Quantum Max Cut on a graph with 7 vertices and 11 edges

On 7 qubits, hᵢⱼ = (1 − SWAPᵢⱼ)/2 projects on a singlet. Bound the top eigenvalue λ of Σ hᵢⱼ over the 11 edges 1–2, 1–5, 2–3, 3–4, 3–6, 3–7, 4–5, 4–6, 5–6, 5–7, 6–7.

Bounds are rounded outwards (lower ones down, upper ones up). Percentages come from the printed bounds, and the share of λ that the matching achieves is rounded down.

Any state's score bounds λ from below. A maximum cut, {1,2,4,6,7} | {3,5}, misses 1–2, 4–6, 6–7, and scores 8/2 as a product state. Singlets on the matching 1–5, 3–7, 4–6 leave 1/4 on the other edges, and score 3 + 8/4 = 5.

From above, a star of d edges has Σh ≤ (d+1)/2, so the positive parts of 2⟨h⟩ − 1 form a fractional matching. Its dual, yᵢ + yⱼ ≥ 1 with y = 1/2 on every vertex, gives λ ≤ (11 + 3.5)/2 = 7.25.

Squares of Hermitian operators are nonnegative, and expand by h² = h and {hᵢⱼ, hᵢₖ} = (hᵢⱼ + hᵢₖ − hⱼₖ)/2. Images are under the 4 symmetries generated by (4 7) and (1 2)(3 5).
  (3 − 2(h₁₂ + h₁₅))² = 9 − 6(h₁₂ + h₁₅) − 2h₂₅, weight 14, 2 images
  (9 − 4(h₃₄ + h₄₅) − 6h₄₆)² = 81 − 36(h₃₄ + h₄₅) − 48h₄₆ − 8h₃₅ − 12(h₃₆ + h₅₆), weight 1, 2 images
  (4 − 2(h₁₅ + h₄₅ + h₅₇) − h₅₆)² = 16 − 7(h₁₅ + h₄₅ + h₅₇) − 4h₅₆ − 2(h₁₄ + h₁₇ + h₄₇) − (h₁₆ + h₄₆ + h₆₇), weight 12, 2 images
  (3 − 2(h₃₄ + h₃₆ + h₄₆))² = 9 − 6(h₃₄ + h₃₆ + h₄₆), weight 8, 4 images
The weighted sum is ≥ 0, with constant 2×14×9 + 2×81 + 2×12×16 + 4×8×9 = 1086. Dropping non-edges, each coefficient of −h should reach 168:
  1–2: 2×14×6 = 168
  1–5, 2–3: 14×6 + 12×7 = 168
  3–4, 3–7, 4–5, 5–7: 36 + 12×7 + 8×6 = 168
  3–6, 5–6: 2×12 + 12×4 + 2×8×6 = 168
  4–6, 6–7: 48 + 2×12×1 + 2×8×6 = 168
So λ ≤ 1086/168 < 6.4643.

Diagonalization certifies 5.61803 ≤ λ ≤ 5.61804. Measured from the lower end, the stars are 29% off and these squares 15%. At level k of a hierarchy, a semidefinite program finds the best sum of squares of degree-k polynomials in Paulis or swaps:
  Pauli level 1 (10 moments): λ ≤ 7.4964, 33% off
  swap level 1 (47 moments): λ ≤ 5.9071, 5.1% off
  Pauli level 2 (47 moments): λ ≤ 5.8268, 3.7% off
  swap level 2 (81 moments, 0.3 s): λ ≤ 5.61804, <0.001% off

Uncertified ⟨h⟩ at swap level 1 (in brackets, one of several top eigenstates, symmetrized), for one edge of each symmetry class: 0.64 (0.40) on 1–2, 0.68 (0.81) on 1–5, 0.54 (0.45) on 3–4, 0.24 (0.15) on 3–6, 0.63 (0.75) on 4–6. The relaxation puts 7.619 on the 21 pairs within {1…7}, where a total spin ≥ 1/2 allows (7 − 1)(7 + 3)/8 = 7.5. That constraint alone gives 5.8880, closing 7% of the gap.

Total spin 7/2 scores 0. For each lower total spin S, the top eigenvalue, and its bound from swap level 1 with ⟨hS²⟩ = S(S+1)⟨h⟩ imposed:
  S = 5/2, irrep [6,1], dimension 7 − 1 = 6: x/2 ≈ 2.896, where x² − 7x + 7 = 0; bound 2.896
  S = 3/2, irrep [5,2], dimension 21 − 7 = 14: x/2 ≈ 5.016, where x⁴ − 24x³ + 199x² − 660x + 696 = 0; bound 5.026
  S = 1/2, irrep [4,3], dimension 35 − 21 = 14: x/2 ≈ 5.618, where x² − 18x + 76 = 0; bound 5.796
Only S = 1/2 has a bound reaching λ.

By the printed squares alone, the matching achieves 5/6.4643 ≥ 77.3% of λ.